Three spinless fermions on a ring with two barriers

Three spinless fermions (ħ = m = 1) move in the continuum on a ring of circumference 16, with −8 ≤ x ≤ 8, in the potential v(x) = 2χ[−4.25, −3.75] + 0.5χ[3.75, 4.25], where χ is 1 on its interval and 0 elsewhere. They have the Rydberg-dressed repulsion w(r) = 1/[1 + (r/2)⁶] along the chord r = (16/π)|sin(πΔx/16)|. E is the lowest level without flux. What does a flux Φ of half a quantum do?

Bounds, including those on w and one-particle levels, are rounded outwards (lower ones down, upper ones up). Tabulated gaps come from the printed numbers.

The lowest one-particle levels are:
Φ | orbital | free wavenumber | energy to first order in v | certified at least
0 | 1 | 0 | 0 + 0.078 | 0.035
0 | 2, 3 | ±(1/8)π | 0.077 + 0.078 ± 0.078 | 0.077, 0.170
0 | 4, 5 | ±(1/4)π | 0.308 + 0.078 ± 0.076 | 0.310, 0.433
0 | 6, 7 | ±(3/8)π | 0.694 + 0.078 ± 0.074 | 0.698, 0.836
½ | 1, 2 | ±(1/16)π | 0.019 + 0.078 ± 0.047 | 0.041, 0.063
½ | 3, 4 | ±(3/16)π | 0.173 + 0.078 ± 0.046 | 0.203, 0.257
Dropping w gives E ≥ 0.035 + 0.077 + 0.170 = 0.282, and w ≥ w(16/π) ≥ 0.003 for each of three pairs raises that to 0.291.

A preliminary trial state gives E ≤ 0.46. Bazley's inequality w ≥ P[P(w + c)⁻¹P]⁻¹P − c holds for any projection P and shift c > 0. If P keeps the orbital products with energy under the cutoff 0.46 + 3c, all others stay at or above 0.46, and a finite matrix gives the bound. Projected singly, the pairs in the orbitals (1,2,3), even or odd under exchange, would trade means for harmonic means:
pair | number | ⟨w⟩ | 1/⟨1/(w + 0.02)⟩ − 0.02
(1,2) odd | 1 | 0.303 − 0.273 ≈ 0.030 | 0.009
(1,3) odd | 1 | 0.258 − 0.178 ≈ 0.080 | 0.015
(2,3) odd | 1 | 0.238 − 0.106 ≈ 0.132 | 0.027
First order is about 0.282 + 0.030 + 0.080 + 0.132 ≈ 0.524. The cutoff 0.52 keeps three states and gives 0.345. The best trial state's main configurations in the first eight orbitals have these uncertified weights.
orbitals | energy | in that matrix's lowest state | in the best trial state
(1,2,3) | 0.035 + 0.077 + 0.170 = 0.282 | 0.9985 | 0.9181
(1,4,5) | 0.035 + 0.310 + 0.433 = 0.778 | left out | 0.0337
(1,3,4) | 0.035 + 0.170 + 0.310 = 0.515 | 0.0015 | 0.0181
(2,4,6) | 0.077 + 0.310 + 0.698 = 1.085 | left out | 0.0073
(2,3,5) | 0.077 + 0.170 + 0.433 = 0.680 | left out | 0.0064
(2,5,7) | 0.077 + 0.433 + 0.836 = 1.346 | left out | 0.0027
(3,4,5) | 0.170 + 0.310 + 0.433 = 0.913 | left out | 0.0026
all others | – | under 0.0005 | 0.0111

Rayleigh–Ritz gives upper bounds, and gaps are relative to w's effect, 0.171.
c | cutoff | states | lower | upper | gap | time
0.02 | 0.52 | 3 | 0.34 | 0.52 | 105% | 20 ms
0.15 | 0.91 | 11 | 0.421 | 0.484 | 37% | 20 ms
0.3 | 1.36 | 28 | 0.442 | 0.459 | 9.9% | 30 ms
0.7 | 2.56 | 89 | 0.4519 | 0.4535 | 0.94% | 30 ms
1.5 | 4.96 | 272 | 0.45271 | 0.45317 | 0.27% | 60 ms
3 | 9.46 | 787 | 0.452989 | 0.453048 | 0.035% | 0.27 s
So 0.452989 ≤ E ≤ 0.453048. Even without w, the enclosures of the orbital energies would leave a gap of 3.4×10⁻⁵. The trial state has ⟨Σw⟩ ≈ 0.124 and largest natural occupations 0.986, 0.958, 0.951, 0.045.

The same method encloses the other state.
state | bound without w | main orbitals and weight | lower | upper | minus E
lowest level at Φ = ½ | 0.307 | (1,2,3), 91% | 0.476468 | 0.476513 | [0.023420, 0.023524]
The flux raises the ground state by between 0.023420 and 0.023524.

Other repulsions give:
w | ground state at Φ = 0 | at Φ = ½ | shift
0.1/[1 + (r/2)⁶] | [0.30667, 0.30672] | [0.33223, 0.33226] | [0.02551, 0.02559]
0.25/[1 + (r/2)⁶] | [0.33775, 0.33783] | [0.36303, 0.36308] | [0.02520, 0.02533]
0.5/[1 + (r/2)⁶] | [0.38220, 0.38233] | [0.40687, 0.40698] | [0.02454, 0.02478]
1.5/[1 + (r/2)⁶] | [0.50907, 0.50941] | [0.53164, 0.53196] | [0.02223, 0.02289]